Conditions for an energy difference from 2-RDM bounds: 9 electrons in 7 orbitals of CH₂=CHCH₂···H···SCH₃ with H1 2.38 Å from C2 and 1.34 Å from S

The reacting complex CH₂=CHCH₂···H···SCH₃, with H1 2.38 Å from C2 and 1.34 Å from S, in a straight line. Bond lengths in Å: C3–C4 1.32. We keep 9 electrons in 7 delocalized ROHF/6-31G* orbitals of the doublet, named by their main parts, and freeze the other 40. Filled in the mean field: 1 = sp(S) + σ(H1–S), 2 = sp(S) − σ(H1–S), 3 = π(C3–C4), 4 = p(S). Half filled: 5 = sp(C2). Empty: 6 = π*(C3–C4), 7 = σ*(H1–S).

H = Σ h_pq E_pq + ½ Σ (pq|rs)(E_pq E_rs − δ_qr E_ps), where E_pq = a_p†a_q + b_p†b_q, and a and b annihilate up and down electrons. Our bounds are for this finite model, defined by these rounded integrals, with h_pq = h_qp, (pq|rs) = (qp|rs) = (rs|pq) and all others zero. Repulsion integrals under 12 were replaced by their mean field. All energies are in millihartree.
h11 = −3435, h22 = −2957, h33 = −1797, h44 = −2773, h55 = −1937, h66 = −1477, h77 = −2466, h12 = 54, h15 = 43, h17 = 200, h23 = −97, h25 = −70, h27 = 23, h35 = −110, h36 = −51, h56 = 54, h57 = −138, h67 = 139
(11|11) = 549, (11|22) = 458, (11|33) = 126, (11|44) = 438, (11|55) = 186, (11|66) = 129, (11|77) = 484, (22|22) = 462, (22|33) = 119, (22|44) = 404, (22|55) = 177, (22|66) = 122, (22|77) = 433, (33|33) = 440, (33|44) = 110, (33|55) = 263, (33|66) = 450, (33|77) = 140, (44|44) = 463, (44|55) = 153, (44|66) = 113, (44|77) = 373, (55|55) = 537, (55|66) = 269, (55|77) = 228, (66|66) = 487, (66|77) = 145, (77|77) = 518
(12|12) = 114, (14|14) = 72, (17|17) = 81, (24|24) = 35, (27|27) = 93, (35|35) = 27, (36|36) = 124, (47|47) = 19, (56|56) = 22, (57|57) = 14
(11|12) = −37, (11|15) = −22, (11|17) = −54, (11|23) = 25, (11|25) = 20, (11|27) = −21, (11|35) = 16, (11|56) = −16, (11|57) = 30, (11|67) = −43, (22|12) = 14, (22|23) = 25, (22|25) = 21, (22|35) = 15, (22|56) = −15, (22|57) = 27, (22|67) = −37, (33|12) = −14, (33|23) = −21, (33|27) = −16, (33|35) = −36, (33|36) = 14, (33|56) = 29, (33|57) = −14, (33|67) = 35, (44|12) = 33, (44|15) = −13, (44|17) = −59, (44|23) = 22, (44|25) = 20, (44|27) = 34, (44|35) = 12, (44|56) = −12, (44|57) = 27, (44|67) = −32, (55|12) = −37, (55|17) = 19, (55|25) = −30, (55|27) = −39, (55|35) = 60, (55|36) = 27, (55|56) = −53, (55|57) = −55, (55|67) = 15, (66|12) = −16, (66|23) = −22, (66|27) = −18, (66|35) = −36, (66|36) = 19, (66|56) = 32, (66|57) = −14, (66|67) = 39, (77|12) = −79, (77|15) = −14, (77|17) = 17, (77|23) = 21, (77|27) = −70, (77|35) = 21, (77|36) = 14, (77|56) = −21, (77|57) = 23, (77|67) = −44
(12|17) = −24, (12|27) = 73, (14|24) = 30, (14|47) = −25, (17|27) = −45, (26|27) = −12, (35|36) = 25, (35|56) = −21, (36|37) = 12, (36|56) = −27

Let Δ be the energy of the lowest quartet with 9 electrons less that of the lowest doublet with 9, which is a spin gap within these orbitals. The difference of two lower bounds only estimates Δ. A rigorous window takes each lower bound against the other state's upper bound, so its width is the sum of the two gaps. Which conditions narrow it? The variational 2-RDM (two-electron reduced density matrix) lower bound, or bootstrap, is a semidefinite program. Its unknowns are the one- and two-body moments (expectation values), and it minimizes ⟨H⟩ under conditions that the true state meets. The moments that it finds, the minimizer, need not be those of any state. They can be taken real, and averaged over spin rotations and the changes of orbitals' signs that leave H unchanged. For an open shell, averaging over rotations makes the program smaller but the bound weaker. We start with the sum rules ⟨N⟩ = 9, ⟨E_pq N⟩ = 9⟨E_pq⟩ and ⟨S²⟩ = ¾ for the doublet, or ⟨N⟩ = 9, ⟨E_pq N⟩ = 9⟨E_pq⟩ and ⟨S²⟩ = 15/4 for the quartet, and with ⟨O†O⟩ ≥ 0 for every O that removes two electrons (the P condition), adds two (Q) or moves one (G). At each step we try further conditions, going on to larger ones, up to a limit, if none gains much. We shortlist them by their results, and from that list keep for both states the cheapest that narrows the window at least half as much as the best. Where a cost differs between the states we give the larger.

For orbital 1, say, α1 = a1†a1, β1 = b1†b1, α1′ = 1 − α1, n1 = E11, m1 = 2 − n1, q1 = n1 − 1, S1 is its spin, and z1, s1 and d1 project on zero, single and double occupation. Numbers are computed in floating point unless they are called proved. Proved bounds are rounded outwards. Unproved energies and gains can be off by 1 in their last digit, as we round them so that they add up. Working uses the printed numbers, an expectation value given without working uses the unrounded moments, and a 0 may be a small number rounded.

The upper bounds come from trial states. Their main configurations are given as the number of electrons in each orbital, with their weights rounded down.
With 9 electrons, the lowest doublet eigenvector is at −14278.897, with 2222100 94.6%, 2202120 2.8%, 2212110 0.95%, 2022102 0.54%, 1122102 0.23%, 2202210 0.23%.
With 9 electrons, the lowest quartet eigenvector is at −14047.818, with 2212110 98.1%, 2212101 0.60%, 2012112 0.56%, 1112112 0.24%, 2122110 0.22%, 0212112 0.17%.
They put Δ at 231.079.

Step 1. P, Q and G leave gaps of 1.968 and 7.532. So the difference of the two lower bounds has an error of −5.564, and the window on Δ has width 9.500.

We look at the doublet. We show a few of the moments, rounded, in units of 10⁻⁴. We mostly pick ones that differ a lot from the trial state's, or that a test below depends on.
moment | meaning | trial state | minimizer
s5 | sp(C2) singly occupied | 9952 | 9896
m2m3 | holes in orbital 2 times holes in π(C3–C4) | 11 | 62
m2n7 | holes in orbital 2 times electrons in σ*(H1–S) | 283 | 319
m3n7 | holes in π(C3–C4) times electrons in σ*(H1–S) | 25 | 141
n6n7 | electrons in π*(C3–C4) times electrons in σ*(H1–S) | 22 | 130
E63 | an electron from π(C3–C4) to π*(C3–C4) | 6 | 11
E63² | a pair from π(C3–C4) to π*(C3–C4) | −3295 | −3436
Against the trial state, the minimizer changes the terms of H that move no electrons by +5.01. Among the others, it saves most on moving a pair from π(C3–C4) to π*(C3–C4) (−1.75), then an electron from π(C3–C4) to π*(C3–C4) (−0.81), then a pair from orbital 2 to σ*(H1–S) (−0.75).

To find the numbered tests, we scan thousands of simple inequalities at the minimizer, and pick a few that it breaks, favouring short ones with a large estimated gain.

(1) An odd number of electrons in orbitals 1, 2, 3 and 7 leaves a net spin. With Y = m1 + m2 + m3 − n7 − 1 and T = S1 + S2 − S3 + S7, Y + 2Tz is odd, so its square is at least 1, and averaging over rotations gives 3Y² + 4T² ≥ 3.
⟨Y²⟩ = ⟨1 − m1 − m2 − m3 + 3 n7 + 2 z1 + 2 z2 + 2 z3 + 2 d7 + 2 m1m2 + 2 m1m3 − 2 m1n7 + 2 m2m3 − 2 m2n7 − 2 m3n7⟩ = 10000 − 69 − 167 − 793 + 3(233) + 2(20) + 2(69) + 2(356) + 2(113) + 2(32) + 2(39) − 2(136) + 2(62) − 2(319) − 2(141) = 9860
⟨T²⟩ = ⟨¾ s1 + ¾ s2 + ¾ s3 + ¾ s7 + 2 S1·S2 − 2 S1·S3 + 2 S1·S7 − 2 S2·S3 + 2 S2·S7 − 2 S3·S7⟩ = ¾(29) + ¾(30) + ¾(81) + ¾(7) + 2(−19) − 2(2) + 2(0) − 2(4) + 2(−1) − 2(2) ≈ 54
⟨3Y² + 4T² − 3⟩ = 3(9860) + 4(54) − 30000 = −204, which is impossible. The trial state gives 55. Mixing in 204/259 ≈ 79% of the trial state would repair it, so alone it can close at most that much of the gap.

We look at the quartet.
moment | meaning | trial state | minimizer
s3 | π(C3–C4) singly occupied | 9975 | 8251
s6 | π*(C3–C4) singly occupied | 9936 | 8234
S2·S5 | spin correlation of orbital 2 and sp(C2) | 6 | 97
S3·S7 | spin correlation of π(C3–C4) and σ*(H1–S) | 16 | 313
E63² | a pair from π(C3–C4) to π*(C3–C4) | −1 | −708
Against the trial state, the minimizer changes the terms of H that move no electrons by +19.03. Among the others, it saves most on moving a pair from π(C3–C4) to π*(C3–C4) (−8.76), then a pair from orbital 2 to σ*(H1–S) (−7.04), then an electron from orbital 2 to σ*(H1–S) (−3.43).

(2) The spin of π(C3–C4) can couple to σ*(H1–S) only while that holds one electron, and S3·S7 is −¾ in a singlet and ¼ in a triplet. So S3·S7 ≤ ¼ s7.
⟨¼ s7 − S3·S7⟩ = ¼(743) − 313 ≈ −127, which is impossible. The trial state gives 0.6.

(3) W = S1·S2 − 3 S2·S5 vanishes unless orbital 2 has an unpaired electron. If only orbital 1 has one too, W ≥ −¾, and if only 5 has, W ≥ −¾. If both have, W is −½ in the quartet and ½ ± ½√13 in the doublets. So, rounding down, W ≥ −(11/8) s2.
⟨(11/8) s2 + S1·S2 − 3 S2·S5⟩ = (11/8)(115) + (−41) − 3(97) ≈ −174, which is impossible. The trial state gives 33. So alone it can close at most 174/207 ≈ 84% of the gap.

Erdahl's T2 condition is ⟨O†O + OO†⟩ ≥ 0 for any sum O of products of a creator followed by two annihilators. The three-body terms cancel. T2′ extends T2 by letting each of its two squares add its own single annihilators, on any of the same orbitals, to O. Braces limit O to some orbitals. Three sets in braces give the orbitals for each of O's three factors. Doublet or quartet limits O to that spin.
A condition's cost is its number of Lagrange multipliers: one for an equation or inequality, and r(r + 1)/2 for each spin block with r rows, which makes 3724 for P, Q and G. Its gain is the rise in the bound when we add it and solve again.
To search for good orbitals for a type of condition, we estimate the gains of many choices for one state, solve with up to three of the most promising, and list the best for that state. Other candidates may just take the orbitals of a numbered test. In all we solve with 17 conditions, and list 9.
condition | cost | doublet's gain | quartet's gain | error | width
(1) alone | 1 | 0.021 | 0.000 | −5.585 | 9.479
(3) alone | 1 | 0.000 | 0.569 | −4.995 | 8.931
(2) alone | 1 | 0.000 | 1.666 | −3.898 | 7.834
T2 on {5,7} | 39 | 0.230 | 0.025 | −5.769 | 9.245
T2 on {2,3} | 39 | 0.000 | 0.686 | −4.878 | 8.814
(2) for every choice of orbitals | 42 | 0.011 | 4.835 | −0.740 | 4.654
T2′ on {2,3} | 81 | 0.000 | 0.690 | −4.874 | 8.810
T2′ on {5,6,7}†{2}{7} | 111 | 0.002 | 1.656 | −3.910 | 7.842
quartet T2 on {1,2,3,4} | 300 | 0.000 | 0.000 | −5.564 | 9.500
We keep (2) for every choice of orbitals, and the gaps become 1.957 and 2.697.

Step 2. The quartet has the larger gap.
moment | meaning | trial state | minimizer
s3 | π(C3–C4) singly occupied | 9975 | 8548
s6 | π*(C3–C4) singly occupied | 9936 | 8560
q3q6 | excess electrons in π(C3–C4) times excess electrons in π*(C3–C4) | −2 | −1383
E63² | a pair from π(C3–C4) to π*(C3–C4) | −1 | −514
E53n5 | an electron from π(C3–C4) to sp(C2), times electrons in sp(C2) | 2 | 68

T1 is like T2, but for products of three annihilators. The negative eigenvalues of the whole T1 matrix, over spin orbitals, add up to −604 in those units, with most weight on products of the orbitals 356 (12%), 237 (8%), 257 (8%) and 267 (7%). Those of T2 add up to −1739, led by 6†27 (6%), 7†66 (4%), 7†56 (4%) and 2†23 (3%).

(4) This tests the amplitude for moving an electron from π(C3–C4) to sp(C2) with the T1 operators u = a5b5a6, v = a3b5a6 and w = b3a5a6, writing (u,v) for ⟨u†v + vu†⟩.
(u,u) = ⟨α5β5α6 + α5′β5′α6′⟩ = ⟨½ − ½ s5 + ½ q5q6⟩ = 5000 − ½(9931) + ½(−68) = 0.5
(v,v) = ⟨α3β5α6 + α3′β5′α6′⟩ = ⟨¼ + ¼ q3q5 + ¼ q3q6 + ¼ q5q6 − ⅓ S3·S5 + ⅓ S3·S6 − ⅓ S5·S6⟩ = 2500 + ¼(46) + ¼(−1383) + ¼(−68) − ⅓(2137) + ⅓(2121) − ⅓(2140) ≈ 1430
(w,w) = ⟨β3α5α6 + β3′α5′α6′⟩ = ⟨¼ + ¼ q3q5 + ¼ q3q6 + ¼ q5q6 − ⅓ S3·S5 − ⅓ S3·S6 + ⅓ S5·S6⟩ = 2500 + ¼(46) + ¼(−1383) + ¼(−68) − ⅓(2137) − ⅓(2121) + ⅓(2140) ≈ 1443
(u,v) = ⟨−a5†a3 + a5†a3β5 + a5†a3α6⟩ = ⟨−⅓ E53 + ½ E53n5 + ⅙ E53q6 − ⅙ E63E56⟩ = −⅓(74) + ½(68) + ⅙(−23) − ⅙(−22) ≈ 9.2
(u,w) = ⟨b5†b3 − b5†b3α5 − b5†b3α6⟩ = ⟨⅙ E53 − ½ E53n5 − ⅓ E53q6 − ⅙ E63E56⟩ = ⅙(74) − ½(68) − ⅓(−23) − ⅙(−22) ≈ −10.3
(v,w) = ⟨−a3†b5†b3a5⟩ = ⟨⅔ S3·S5⟩ = ⅔(2137) ≈ 1425
For O = 3u − v + w, (O,O) = 9(0.5) + 1430 + 1443 − 6(9.2) + 6(−10.3) − 2(1425) = −89.5, which is impossible. The trial state gives 17.2.

We can ask that a few orbitals have a positive reduced density matrix, with only the electron numbers and spins that the other orbitals can complete. Its higher moments are new unknowns, shared with any other condition on those orbitals.
We solve with 18 conditions, and list 9.
condition | cost | doublet's gain | quartet's gain | error | width
(4) with any coefficients | 6 | 0.039 | 0.030 | −0.749 | 4.585
quartet T2 on {1,2,3} | 45 | 0.000 | 0.000 | −0.740 | 4.654
T2′ on {1,2} | 81 | 0.000 | 0.000 | −0.740 | 4.654
T2′ on {6}†{7}{1,2,6} | 111 | 0.022 | 0.277 | −0.485 | 4.355
(4) for every choice of orbitals | 210 | 0.000 | 0.027 | −0.713 | 4.627
T2′ on {3,6}†{3,5,6}{3,5,6} | 321 | 0.512 | 0.037 | −1.215 | 4.105
density matrices of {1,2,3}, {1,2,5}, {2,6,7} and {4,5,7} | 416 | 0.525 | 1.986 | +0.721 | 2.143
T2′ on {2,5,6}†{1,2}{6,7} | 673 | 0.148 | 0.441 | −0.447 | 4.065
T1 on {2,3,5,6,7} | 875 | 1.336 | 0.836 | −1.240 | 2.482
We keep the density matrices of {1,2,3}, {1,2,5}, {2,6,7} and {4,5,7}, and the gaps become 1.432 and 0.711.

Step 3. The doublet has the larger gap.
moment | meaning | trial state | minimizer
d7 | σ*(H1–S) doubly occupied | 101 | 106
m3n6 | holes in π(C3–C4) times electrons in π*(C3–C4) | 1324 | 1436
m3n7 | holes in π(C3–C4) times electrons in σ*(H1–S) | 25 | 145
n6n7 | electrons in π*(C3–C4) times electrons in σ*(H1–S) | 22 | 125
E63² | a pair from π(C3–C4) to π*(C3–C4) | −3295 | −3413

(5) The spin of σ*(H1–S) can't pair fully with sp(C2) and π*(C3–C4) at once. They have spin j ≤ 1, and its product with a spin ½ is at least −(j + 1)/2. So S7·(S5 + S6) ≥ −s7.
⟨s7 + S5·S7 + S6·S7⟩ = 11 + (−7) + (−7) = −3, which is impossible. The trial state gives 3.1.

(6) This tests the amplitude for moving an electron from π(C3–C4) to π*(C3–C4) with the T1 operators u = a3b5a6, v = a3b3a5 and w = a5a6b6.
(u,u) = ⟨α3β5α6 + α3′β5′α6′⟩ = ⟨¼ m3 + ¼ n6 − ¼ m3q5 − ¼ m3n6 + ¼ q5n6 − ⅓ S3·S5 + ⅓ S3·S6 − ⅓ S5·S6⟩ = 51
(v,v) = ⟨α3β3α5 + α3′β3′α5′⟩ = ⟨½ − ½ m3 + ½ q5 + z3 − ½ m3q5⟩ = 4947
(w,w) = ⟨α5α6β6 + α5′α6′β6′⟩ = ⟨½ − ½ q5 − ½ n6 + d6 + ½ q5n6⟩ = 4917
(u,v) = ⟨a6†b5†b3a5⟩ = ⟨⅙ E63 + ⅙ E63q5 + ⅓ E53E65⟩ = 541
(u,w) = ⟨−a5†b6†b5a3⟩ = ⟨−⅙ E63 − ⅙ E63q5 − ⅓ E53E65⟩ = −541
(v,w) = ⟨a6†b6†b3a3⟩ = ⟨½ E63²⟩ = −1706
For O = 13u − v + w, (O,O) = 169(51) + 4947 + 4917 − 26(541) + 26(−541) − 2(−1706) = −6237, which is impossible. The trial state gives 420.

We solve with 16 conditions, and list 8.
condition | cost | doublet's gain | quartet's gain | error | width
(6) with any coefficients | 6 | 0.310 | 0.000 | +0.411 | 1.833
T1 on {3,5,6} | 37 | 0.544 | 0.000 | +0.177 | 1.599
density matrix of {5,6,7} | 104 | 0.115 | 0.049 | +0.655 | 1.979
T2′ on {3,6}†{3,5}{5,6} | 231 | 0.500 | 0.000 | +0.221 | 1.643
quartet T2 on {3,5,6,7} | 300 | 0.371 | 0.009 | +0.359 | 1.763
T2 on {3,5,6} | 423 | 0.582 | 0.000 | +0.139 | 1.561
T1 on {1,3,5,6,7} | 875 | 0.867 | 0.143 | −0.003 | 1.133
T2′ on {5,7}†{3,5,6}{2,3,5,6} | 898 | 0.412 | 0.113 | +0.422 | 1.618
We keep T1 on {3,5,6}, and the gaps become 0.888 and 0.711.

Step 4. The doublet has the larger gap.
moment | meaning | trial state | minimizer
z2 | orbital 2 empty | 59 | 64
m3n7 | holes in π(C3–C4) times electrons in σ*(H1–S) | 25 | 139
n6n7 | electrons in π*(C3–C4) times electrons in σ*(H1–S) | 22 | 113
E35E75 | electrons from sp(C2) to π(C3–C4) and from sp(C2) to σ*(H1–S) | −1 | −30
E63E73 | electrons from π(C3–C4) to π*(C3–C4) and from π(C3–C4) to σ*(H1–S) | −303 | −446

(7) An odd number of electrons in π*(C3–C4) leaves a net spin. With Y = n6 − 1 and T = 2 S1 + 2 S2 − S6, Y + 2Tz is odd, so 3Y² + 4T² ≥ 3.
⟨Y²⟩ = ⟨1 − n6 + 2 d6⟩ = 10000 − 750 + 2(310) = 9870
⟨T²⟩ = ⟨3 s1 + 3 s2 + ¾ s6 + 8 S1·S2 − 4 S1·S6 − 4 S2·S6⟩ = 3(28) + 3(30) + ¾(130) + 8(−19) − 4(4) − 4(6) = 79.5
⟨3Y² + 4T² − 3⟩ = 3(9870) + 4(79.5) − 30000 = −72, which is impossible. The trial state gives 24.6. So alone it can close at most 72/96.6 ≈ 75% of the gap.

(8) This tests the amplitude for moving two electrons from sp(C2) to π(C3–C4) and σ*(H1–S) with the T2 operators u = b7†b3a7, v = b7†a5b5 and w = b6†b3a7.
(u,u) = ⟨β3α7β7′ + β3′α7′β7⟩ = ⟨½ n7 − d7 − ⅔ S3·S7⟩ = ½(224) − 107 − ⅔(3) = 3
(v,v) = ⟨α5β5β7′ + α5′β5′β7⟩ = ⟨½ + ½ q5 − ½ s5 − ½ q5n7⟩ = 5000 + ½(20) − ½(9941) − ½(30) = 24.5
(w,w) = ⟨β3β6′α7 + β3′β6α7′⟩ = ⟨½ n7 + ¼ m3n6 − ¼ m3n7 − ¼ n6n7 − ⅓ S3·S6 − ⅓ S3·S7 + ⅓ S6·S7⟩ = ½(224) + ¼(1356) − ¼(139) − ¼(113) − ⅓(25) − ⅓(3) + ⅓(−6) ≈ 377
(u,v) = ⟨−a7†b3†b5a5⟩ = ⟨−½ E35E75⟩ = −½(−30) = 15
(u,w) = ⟨b7†b6β3′ − b7†b6α7⟩ = ⟨−½ E76n7 + ⅙ E76m3 + ⅙ E73E36⟩ = −½(−16) + ⅙(130) + ⅙(63) ≈ 40
(v,w) = 0
For O = 10u − 4v − w, (O,O) = 100(3) + 16(24.5) + 377 − 80(15) − 20(40) + 8(0) = −931, which is impossible. The trial state gives 548.

We solve with 17 conditions, and list 9.
condition | cost | doublet's gain | quartet's gain | error | width
(7) alone | 1 | 0.020 | 0.000 | +0.157 | 1.579
T2 on {1,2} | 39 | 0.000 | 0.000 | +0.177 | 1.599
density matrix of {1,2,6} | 104 | 0.092 | 0.210 | +0.295 | 1.297
T2 on {6,7}†{3,5}{5,7} | 126 | 0.058 | 0.034 | +0.153 | 1.507
quartet T2 on {3,5,6}†{3,6,7}{5,6,7} | 171 | 0.118 | 0.000 | +0.059 | 1.481
T2 on {5,6,7} | 423 | 0.043 | 0.034 | +0.168 | 1.522
T2′ on {3,5,6} | 606 | 0.076 | 0.001 | +0.102 | 1.522
density matrix of {3,5,6,7} | 847 | 0.584 | 0.242 | −0.165 | 0.773
T2′ on {3,5,6,7}†{3,6}{3,5,6} | 898 | 0.236 | 0.072 | +0.013 | 1.291
We keep the density matrix of {3,5,6,7}, and the gaps become 0.304 and 0.469.

For comparison, P, Q and G would leave 0.376 and 2.083 with all of T1 at a cost of 6958, or 0.020 and 0.169 with all of T2′ at a cost of 74781.

For the member of the multiplet with Sz = S, which S₊ annihilates, instead of the average over rotations, P, Q and G alone would cost 10675 and leave an energy gap of 0.371 for the doublet and 0.002 for the quartet.

For the conditions that we kept, the Lagrange multipliers write H as a constant plus terms with nonnegative expectation values (a sum-of-squares certificate, too long to print). Rounding them and the trial states, checking in exact arithmetic and rounding the result outwards proves −14279.202 ≤ E(doublet) ≤ −14278.897 and −14048.288 ≤ E(quartet) ≤ −14047.818.
So 230.609 ≤ Δ ≤ 231.384.